A sum of squares for the cluster model in a field on a sawtooth ring of three triangles

Each site has a spin ½ with Pauli matrices X, Y, Z, and a string is a product of these. Enclose the lowest eigenvalue E₀ of
  (a) H = −2X₁Z₂Z₃Z₅Z₆ − 2Z₁X₂Z₃ − 2Z₁Z₂X₃Z₄Z₅ − 2Z₃X₄Z₅ − 2Z₁Z₃Z₄X₅Z₆ − 2Z₁Z₅X₆ − Y₁ − Y₂ − Y₃ − Y₄ − Y₅ − Y₆
  (b) H = −2X₁Z₂Z₃Z₅Z₆ − Z₁X₂Z₃ − 2Z₁Z₂X₃Z₄Z₅ − Z₃X₄Z₅ − 2Z₁Z₃Z₄X₅Z₆ − Z₁Z₅X₆ − X₁ − X₂ − X₃ − X₄ − X₅ − X₆

Bounds are rounded outwards (lower ones down, upper ones up). Unless stated otherwise, percentages come from the rounded numbers as printed.

(a) Giving each term its own lowest eigenvalue, E₀ ≥ −18. The aim is to write the energy as a constant plus squares A†A, whose means cannot be negative. H is unchanged by the site permutations (1 3 5)(2 4 6) and (1 3)(4 6). Average the ground state over the group that these generate, and write ≃ between operators that then have equal means. Then H ≃ −6Z₁Z₂X₃Z₄Z₅ − 6Z₁X₂Z₃ − 3Y₁ − 3Y₂. In A†A, two strings with real coefficients leave a cross term only if they commute, and a relative factor i reverses that. Take
  A₁ = Z₃ − Z₁X₂X₃ − 4Z₁Z₂Z₃ − 4Z₁X₂X₃Z₄Z₅
    A₁² = 34 − 8Z₁Z₂ − 8Y₂Y₃ + 8Z₄Z₅ − 32Y₂Y₃Z₄Z₅ ≃ 34 − 8Y₁Y₂ − 32Z₁Z₂Y₃Y₄
  A₂ = 9 − 4Z₃X₄Z₅ − 4Z₁Z₃Z₄X₅Z₆ − 2Y₃ − 2Y₄
    A₂² = 121 − 72Z₃X₄Z₅ − 72Z₁Z₃Z₄X₅Z₆ − 36Y₃ − 36Y₄ + 32Z₁Y₄Y₅Z₆ + 8Y₃Y₄ ≃ 121 − 72Z₁X₂Z₃ − 72Z₁Z₂X₃Z₄Z₅ − 36Y₁ − 36Y₂ + 32Z₁Z₂Y₃Y₄ + 8Y₁Y₂
Let W = A₁² + A₂², and compare it with the energy term by term:
operator | coefficient in W | in 12H
Z₁Z₂X₃Z₄Z₅ | −72 | −72
Z₁X₂Z₃ | −72 | −72
Y₁ | −36 | −36
Y₂ | −36 | −36
Y₁Y₂ | −8 + 8 = 0 | 0
Z₁Z₂Y₃Y₄ | −32 + 32 = 0 | 0
1 | 34 + 121 = 155 | 0
So 12H ≃ W − 155. As ⟨W⟩ ≥ 0, E₀ ≥ −155/12 ≥ −12.9167.

For an upper bound, take the state with Z₁X₂Z₃ = Z₃X₄Z₅ = Z₁Z₂X₃Z₄Z₅ = Z₁Z₅X₆ = Z₁Z₃Z₄X₅Z₆ = X₁Z₂Z₃Z₅Z₆ = 1. Only products of the fixed strings have nonzero means, so ⟨Y₁⟩ = ⟨Y₂⟩ = ⟨Y₃⟩ = ⟨Y₄⟩ = ⟨Y₅⟩ = ⟨Y₆⟩ = 0. This gives ⟨H⟩ = −2 − 2 − 2 − 2 − 2 − 2 = −12.

Hence −12.9167 ≤ E₀ ≤ −12, a gap of 7.6% of the trial energy's depth below the spectrum's mean (at 0). Numerically (uncertified) E₀ ≈ −12.4171, so the lower bound has 54% of the slack. Of the unrounded lower bound's slack in the ground state, in shares rounded to add up, the squares in turn hold 39%, 61%.

(b) Term by term, E₀ ≥ −15. Average as before. Then H ≃ −6Z₁Z₂X₃Z₄Z₅ − 3Z₁X₂Z₃ − 3X₁ − 3X₂. Take
  A₁ = 6Z₃X₄Z₅ − X₁ − 2iY₃X₄Z₅ − 5Z₁X₂X₄Z₅
    A₁†A₁ = 66 − 12X₁Z₃X₄Z₅ − 24X₃ − 60Z₁X₂Z₃ ≃ 66 − 12Z₁X₂Z₃X₅ − 24X₁ − 60Z₁X₂Z₃
  A₂ = 10Z₁Z₂X₃Z₄Z₅ − iY₁Z₂X₃Z₄Z₅ − 5iZ₁Z₂X₃Z₄Y₅ + 3iX₁Z₂Z₃Y₅Z₆ − 9Z₁Z₂Y₃Y₄ − 3Z₁Z₂Z₄Z₅
    A₂†A₂ = 225 − 20X₁ − 100X₅ + 60Y₁Y₃Z₄X₅Z₆ − 180Z₃X₄Z₅ − 60X₃ + 10X₁X₅ + 18X₁Z₃X₄Z₅ + 6X₁X₃ − 30Y₁Y₃Z₄Z₆ + 30X₃X₅ ≃ 225 − 180X₁ + 60Y₁Z₂X₃Z₄Y₅ − 180Z₁X₂Z₃ + 46X₁X₃ + 18Z₁X₂Z₃X₅ − 30Y₁Z₂Z₄Y₅
  A₃ = 5X₁Z₂Z₃Z₅Z₆ + 3Z₁Z₂X₃Z₄Z₅ − 6X₂ − 2iZ₁Y₃Z₄X₅Z₆ − 8iX₁Y₂Z₃Z₅Z₆ − 2Z₁Z₂Z₄Z₅ − 4Y₁Y₃Z₄Z₆
    A₃†A₃ = 158 + 30Y₁Y₃Z₄Z₆ − 20Y₁Z₂X₃Z₄Y₅ − 80X₂ − 40Z₁Z₂X₃Z₄Z₅ − 12X₃ − 120X₁Z₂Z₃Z₅Z₆ − 8Z₂Y₃Y₅Z₆ − 16X₁X₅ ≃ 158 + 22Y₁Z₂Z₄Y₅ − 20Y₁Z₂X₃Z₄Y₅ − 80X₂ − 160Z₁Z₂X₃Z₄Z₅ − 12X₁ − 16X₁X₃
Let W = A₁†A₁ + A₂†A₂ + 3A₃†A₃:
operator | in W | in 80H
Z₁Z₂X₃Z₄Z₅ | 3·(−160) = −480 | −480
Z₁X₂Z₃ | −60 − 180 = −240 | −240
X₁ | −24 − 180 + 3·(−12) = −240 | −240
X₂ | 3·(−80) = −240 | −240
Z₁X₂Z₃X₅ | −12 + 18 = 6 | 0
Y₁Z₂X₃Z₄Y₅ | 60 + 3·(−20) = 0 | 0
X₁X₃ | 46 + 3·(−16) = −2 | 0
Y₁Z₂Z₄Y₅ | −30 + 3·22 = 36 | 0
1 | 66 + 225 + 3·158 = 765 | 0
So 80H ≃ W − 765 − 6Z₁X₂Z₃X₅ + 2X₁X₃ − 36Y₁Z₂Z₄Y₅. As ⟨W⟩ ≥ 0 and no string's mean exceeds 1 in size, E₀ ≥ (−765 − 6 − 2 − 36)/80 = −10.1125.

For an upper bound, start from the state with Z₁X₂Z₃ = Z₃X₄Z₅ = Z₁Z₂X₃Z₄Z₅ = Z₁Z₅X₆ = Z₁Z₃Z₄X₅Z₆ = X₁Z₂Z₃Z₅Z₆ = 1. With c = cos θ and s = sin θ, U = exp(iθG/2) has U†PU = cP + i·sPG if P anticommutes with G. Apply U in turn for
  G = X₁Y₂Z₃Z₅Z₆, c₁ = 24/25, s₁ = −7/25
  G = Z₁Z₃Z₄X₅Y₆, c₂ = 24/25, s₂ = −7/25
  G = Z₁Z₃Y₄X₅Z₆, c₃ = 24/25, s₃ = −7/25
Only products of the fixed strings have nonzero means in the starting state, so ⟨X₁Z₂Z₃Z₅Z₆⟩ = c₁c₂ = 576/625, ⟨Z₁X₂Z₃⟩ = ⟨Z₃X₄Z₅⟩ = ⟨Z₁Z₅X₆⟩ = 1, ⟨Z₁Z₂X₃Z₄Z₅⟩ = c₁c₃ = 576/625, ⟨Z₁Z₃Z₄X₅Z₆⟩ = c₂c₃ + s₁s₂s₃ = 14057/15625, ⟨X₁⟩ = ⟨X₃⟩ = ⟨X₅⟩ = 0, ⟨X₂⟩ = −s₁ = 7/25, ⟨X₄⟩ = s₁s₂c₃ − c₂s₃ = 5376/15625, ⟨X₆⟩ = −s₂c₃ + s₁c₂s₃ = 5376/15625. This gives ⟨H⟩ = −2·(576/625) − 1 − 2·(576/625) − 1 − 2·(14057/15625) − 1 − 7/25 − 5376/15625 − 5376/15625 ≤ −9.4538.

Hence −10.1125 ≤ E₀ ≤ −9.4538, a gap of 7.0% of the trial energy's depth below the spectrum's mean (at 0). Numerically E₀ ≈ −9.7080, so the lower bound has 61% of the slack. The squares hold 7%, 9%, 50%, and the leftover terms 34%.